A ground-state bootstrap for a spin-½ chain with XX, YY and Z terms

Each site n ∈ ℤ has a spin ½, with Pauli matrices Xₙ, Yₙ, Zₙ, and

H = Σₙ [XₙXₙ₊₁ + YₙYₙ₊₁ − 0.5 Zₙ].

Without a trial state, bound ⟨YₙYₙ₊₁⟩ and the energy per site, e, in every translation-invariant ground state.

Bounds are rounded outwards (lower ones down, upper ones up). Widths and percentages come from the printed bounds.

A ground state is stationary and no local operator A can lower its energy, so ⟨[H, A]⟩ = 0 and ⟨A†[H, A]⟩ ≥ 0. Here

[H, Xₙ] = 2i(−0.5Yₙ − Yₙ₋₁Zₙ − ZₙYₙ₊₁),
[H, Yₙ] = 2i(0.5Xₙ + Xₙ₋₁Zₙ + ZₙXₙ₊₁),
[H, Zₙ] = 2i(−Xₙ₋₁Yₙ + Yₙ₋₁Xₙ + XₙYₙ₊₁ − YₙXₙ₊₁).

A semidefinite program over locally translation-invariant density matrices on three spins gives only ⟨YₙYₙ₊₁⟩ ≥ −1. Each line adds one equation, or the real part of one inequality, rescaled and with its strings translated to the origin. It was picked for its gain and brevity, from up to 12 violated ones tried at that step. Its value at the previous optimum and the program's new bound follow. Any last steps that gained almost nothing are left out.
- A = Y₁ − 2Y₂ + iX₁Z₂: ⟨Z₁ − 3X₁X₂ − Z₁Z₂ − X₁X₃⟩ ≥ 1 (was 0.00), and now ⟨YₙYₙ₊₁⟩ ≥ −0.969.
- A = X₁Y₂: ⟨X₁X₂ − Y₁Y₂ + 2X₁Z₂X₃ − 2Y₁Z₂Y₃⟩ = 0 (was 0.90), and now ⟨YₙYₙ₊₁⟩ ≥ −0.963.

Starting afresh from ⟨YₙYₙ₊₁⟩ ≤ 1:
- A = 3X₁ + iZ₁Y₂: ⟨5Z₁ − 2X₁X₂ − 20Y₁Y₂ − 6Y₁Y₃⟩ ≥ 6 (was −26.00), and now ⟨YₙYₙ₊₁⟩ ≤ 0.101.
- A = 2Y₂ − 2iX₁Z₂ + iZ₁X₂: ⟨13Z₁ − 36X₁X₂ − 12Y₁Y₂ − 8Z₁Z₂ − 16X₁X₃ + 16Y₁Y₃⟩ ≥ 16 (was −8.60), and now ⟨YₙYₙ₊₁⟩ ≤ −0.025.
- A = 2X₁ − iY₁Z₂ − Z₁X₂: ⟨2Z₁ − X₁X₂ + 23Y₁Y₂ + 2X₁Z₂X₃ − 6Y₁Z₂Y₃⟩ ≤ 0 (was 2.51), and now ⟨YₙYₙ₊₁⟩ ≤ −0.036.
- A = X₁Y₂: ⟨X₁X₂ − Y₁Y₂ + 2X₁Z₂X₃ − 2Y₁Z₂Y₃⟩ = 0 (was −1.13), and now ⟨YₙYₙ₊₁⟩ ≤ −0.073.

Starting afresh from e ≤ 1.501:
- A = 2Z₂ − 2iY₁X₂ + Y₁Y₂: ⟨5Z₁ − 17X₁X₂ − 17Y₁Y₂ + 6Z₁Z₂ − 8Y₁Y₃ + 4X₁X₂Z₃ + 2X₁Z₂X₃ + 2Y₁Z₂Y₃⟩ ≥ 10 (was −36.99), and now e ≤ 0.154.
- A = 2Y₁ + iX₁Z₂ − 2iZ₁X₂: ⟨13Z₁ − 36X₁X₂ − 12Y₁Y₂ − 8Z₁Z₂ − 16X₁X₃ + 16Y₁Y₃⟩ ≥ 16 (was −24.77), and now e ≤ −0.349.
- A = X₁Y₂: ⟨X₁X₂ − Y₁Y₂ + 2X₁Z₂X₃ − 2Y₁Z₂Y₃⟩ = 0 (was −0.85), and now e ≤ −0.384.

The state may be averaged over complex conjugation and over the Pauli strings that commute with H, which settles many equations. With the remaining ones that fit the window (for single strings A within it), and the inequalities of all A on k adjacent spins, the bounds are as follows. Widths are those of e, relative to the estimate |e| ≈ 1.31322 from the trial state below.

spins | k | equations | ⟨YₙYₙ₊₁⟩ | e | width / |e| | time
3 | 2 | 2 | −0.932 to −0.162 | −1.501 to −0.749 | 57% | 0.1 s
4 | 3 | 10 | −0.833 to −0.340 | −1.417 to −0.965 | 34% | 0.3 s
5 | 3 | 44 | −0.777 to −0.395 | −1.395 to −1.056 | 26% | 0.5 s
6 | 3 | 184 | −0.758 to −0.422 | −1.356 to −1.083 | 21% | 7 s

A matrix-product state of bond dimension 32 has ⟨YₙYₙ₊₁⟩ = −0.6142 and proves e ≤ −1.31322. On six spins:

conditions | ⟨YₙYₙ₊₁⟩
equations only | −0.860 to 0.860
equations, k = 1 | −0.860 to 0.085
equations, k = 2 | −0.839 to −0.228
equations, k = 3 | −0.758 to −0.422
e ≤ −1.31322 only | −0.837 to −0.403
equations, k = 3, e ≤ −1.31322 | −0.733 to −0.505

The interval from commutators, of width 0.336, is 1.3 times narrower than the one from the trial energy, of width 0.434. On six spins positivity alone gives e ≥ −1.356, and commutators add nothing to these digits. Without a trial state, the best bounds are −0.758 ≤ ⟨YₙYₙ₊₁⟩ ≤ −0.422 and −1.356 ≤ e ≤ −1.083. They come from the first table's row for six spins. The programs' certificates are not printed.